BH⁵⁺ at a bond length of 1.5, 4fδ state: a lower bound for an excited state, by cutting at its nodes

An electron moves around two fixed nuclei on the z axis: A, of charge 5, at z = −0.75, and B, of charge 1, at z = 0.75. The boron nucleus is A, not B. The electron's distances are a from A and b from B. In atomic units, without the constant Coulomb energy between A and B,
  H = −∇²/2 + V, with V = −5/a − 1/b.
Use the prolate spheroidal coordinates λ = 2(a + b)/3 and μ = 2(a − b)/3, and let p = λ² − μ², so that λ ≥ 1, −1 ≤ μ ≤ 1 and V = 16μ/(3p) − 8λ/p. The eigenfunctions with angular momentum 2 about the axis can be taken to be (x + iy)² times a function of λ times a function of μ. E is the energy of the one with no nodes in λ and one node in μ, named here by its united-atom limit. Numerically, E ≈ −1.11801 (computed). The task is to prove E ≥ −1.119 without a basis set.

With the factor (x + iy)² taken out, 1.125p(H + 1.119) acts as the sum of
  L = −(λ² − 1)∂²/∂λ² − 6λ∂/∂λ + 1.258875λ² − 9λ and
  M = −(1 − μ²)∂²/∂μ² + 6μ∂/∂μ + 6μ − 1.258875μ².
Let F be L's eigenvalue with no nodes, and G be M's with one node. If −1.119 is replaced by a higher energy, F + G falls, because p > 0, and it vanishes at E. So the claim is that F + G ≥ 0. Numerically F ≈ −5.5675 and G ≈ 5.5810, so the two lower bounds can afford to lose 0.0135 between them.

To bound an eigenvalue with n nodes, cut the range at any n points. Vanishing there is n conditions, so by the min–max principle the eigenvalue is at least the lowest of the pieces' own lowest eigenvalues, for functions that vanish at the cuts. Nothing is lost if the cuts are at the true nodes. By Barta's inequality, a piece's lowest eigenvalue is at least the infimum of w = Lφ/φ, or Mφ/φ, for any smooth φ that is positive inside it. Take φ to be exp(−S) times a factor that vanishes at the cuts, with separate coefficients in S on each piece. Each round works on one variable, and first tries moving its cuts, if any are free to move. If there are none, or that wins back too little of the loss, it adds a term instead. The terms to try are drawn at random from a short list, with some constants sized from the computed mean of λ. They are judged by the total over the pieces, since moving the cuts can share out a gain. Optimized values are only computed. The losses come from the printed numbers, as does the final percentage, which is rounded up.

λ needs no cut.
On λ ≥ 1, with φ = exp(−αλ),
  w = −α²(λ² − 1) + (6α − 9)λ + 1.258875λ².
The best choice is α ≈ 0.865, for which inf w ≈ −6.36.

First cut μ at the node of the united atom's spherical harmonic, μ = 0.
On −1 ≤ μ ≤ 0, with φ = −μ exp(−αμ),
  w = 2α(1 − μ²)/μ + 6 − α²(1 − μ²) + (6 − 6α)μ − 1.258875μ².
The best choice is α ≈ 0.000, for which inf w ≈ −1.3.
On 0 ≤ μ ≤ 1, with φ = μ exp(−αμ),
  w = 2α(1 − μ²)/μ + 6 − α²(1 − μ²) + (6 − 6α)μ − 1.258875μ².
The best choice is α ≈ 0.288, for which inf w ≈ 8.6.

Round 1. The bounds lose 0.79 on F and 6.9 on G, so work on G. The lowest piece is −1 ≤ μ ≤ 0. A piece's level rises as it shrinks, so adjust the cut numerically, towards equal bounds. Rounded, the new cut is at μ = −0.236, and inf w on the pieces is 5.09 and 5.10.

Round 2. The bounds lose 0.79 on F and 0.49 on G, so work on F. The best S is about 0.87λ, for which w is −3.06, −5.28, −6.01, 14.43 and 146.23 at λ = 1.2, 2.3, 4.6, 10.2 and 21.2. Try another term in S:
  term | inf w
  1/λ | −6.049
  ln(1 + λ) | −5.684
  ln(5 + λ) | −5.993
  λ³ | not tried, as it would send w to −∞ for large λ
Keep ln(1 + λ), so that S = αλ + β ln(1 + λ).

Round 3. The bounds lose 0.12 on F and 0.49 on G, so work on G. An attempt to move the cut gains little. The piece whose bound is furthest below its own computed level is −0.236 ≤ μ ≤ 1, where the best S is about 0.7498μ, for which w is 5.77, 5.79, 5.68, 5.45 and 5.23 at μ = −0.2, 0.1, 0.4, 0.7 and 0.9. Try another term in S:
  term | inf w on each piece
  ln(2 + μ) | 5.438, 5.619
  1/(2 − μ) | 5.455, 5.630
  μ³ | 5.433, 5.562
  1/(2 + μ) | 5.429, 5.606
  μ⁶ | 5.371, 5.461
Keep 1/(2 − μ), which has the highest total, so that S = αμ + β/(2 − μ).

Round 4. The bounds lose 0.12 on F and 0.13 on G, so work on G. The lowest piece is −1 ≤ μ ≤ −0.236. A piece's level rises as it shrinks, so adjust the cut numerically, towards equal bounds. Rounded, the new cut is at μ = −0.2413, and inf w on the pieces is 5.5563 and 5.5551.

Round 5. The bounds lose 0.12 on F and 0.026 on G, so work on F. The best S is about 1.1219λ − 1.18 ln(1 + λ), for which w is −4.81, −5.53, −5.59, −4.12 and −0.21 at λ = 1.2, 2.3, 4.6, 10.2 and 21.2. Try another term in S:
  term | inf w
  1/(5 + λ) | −5.6792
  ln(λ) | −5.5861
  λ³ | not tried, as it would send w to −∞ for large λ
  1/(1 + λ) | −5.5706
  ln(5 + λ) | −5.5781
Keep 1/(1 + λ), so that S = αλ + β ln(1 + λ) + γ/(1 + λ).

Round 6. The bounds lose 0.0031 on F and 0.026 on G, so work on G. An attempt to move the cut gains little. The piece whose bound is furthest below its own computed level is −0.2413 ≤ μ ≤ 1, where the best S is about 0.81843μ − 0.25/(2 − μ), for which w is 5.651, 5.614, 5.560, 5.610 and 5.869 at μ = −0.2, 0.1, 0.4, 0.7 and 0.9. Try another term in S:
  term | inf w on each piece
  μ⁶ | 5.5611, 5.5693
  ln(2 + μ) | 5.5617, 5.5886
  μ³ | 5.5619, 5.5801
  ln(2 − μ) | 5.5619, 5.5876
Keep ln(2 + μ), which has the highest total, so that S = αμ + β/(2 − μ) + γ ln(2 + μ).

Round 7. The bounds lose 0.0031 on F and 0.019 on G, so work on G. The lowest piece is −1 ≤ μ ≤ −0.2413. A piece's level rises as it shrinks, so adjust the cut numerically, towards equal bounds. Rounded, the new cut is at μ = −0.24217, and inf w on the pieces is 5.5786 and 5.5786.

The bounds are now about −5.5706 and 5.5786, whose sum is safely positive. So it is enough to prove F ≥ −5.575 and G ≥ 5.575. On each piece, try subsets of the terms, and keep the fewest that leave room for rounding. Round their coefficients one at a time, optimizing the rest again. With these rounded coefficients, each piece's inequality is one for a polynomial on an interval, and is proved by Bernstein subdivision:
  λ ≥ 1: φ = exp(−S) with S = 1.112λ − 0.9 ln(1 + λ) + 1.1/(1 + λ) gives w ≥ −5.575
  −1 ≤ μ ≤ −0.24217: φ = (−0.24217 − μ) exp(−S) with S = 0.826μ − 0.4/(2 − μ) + 0.04 ln(2 + μ) gives w ≥ 5.575
  −0.24217 ≤ μ ≤ 1: φ = (0.24217 + μ) exp(−S) with S = 0.624μ − 0.07/(2 − μ) + 0.3 ln(2 + μ) gives w ≥ 5.575
Hence F + G ≥ 0, and E ≥ −1.119, which is within 0.089% of the computed E.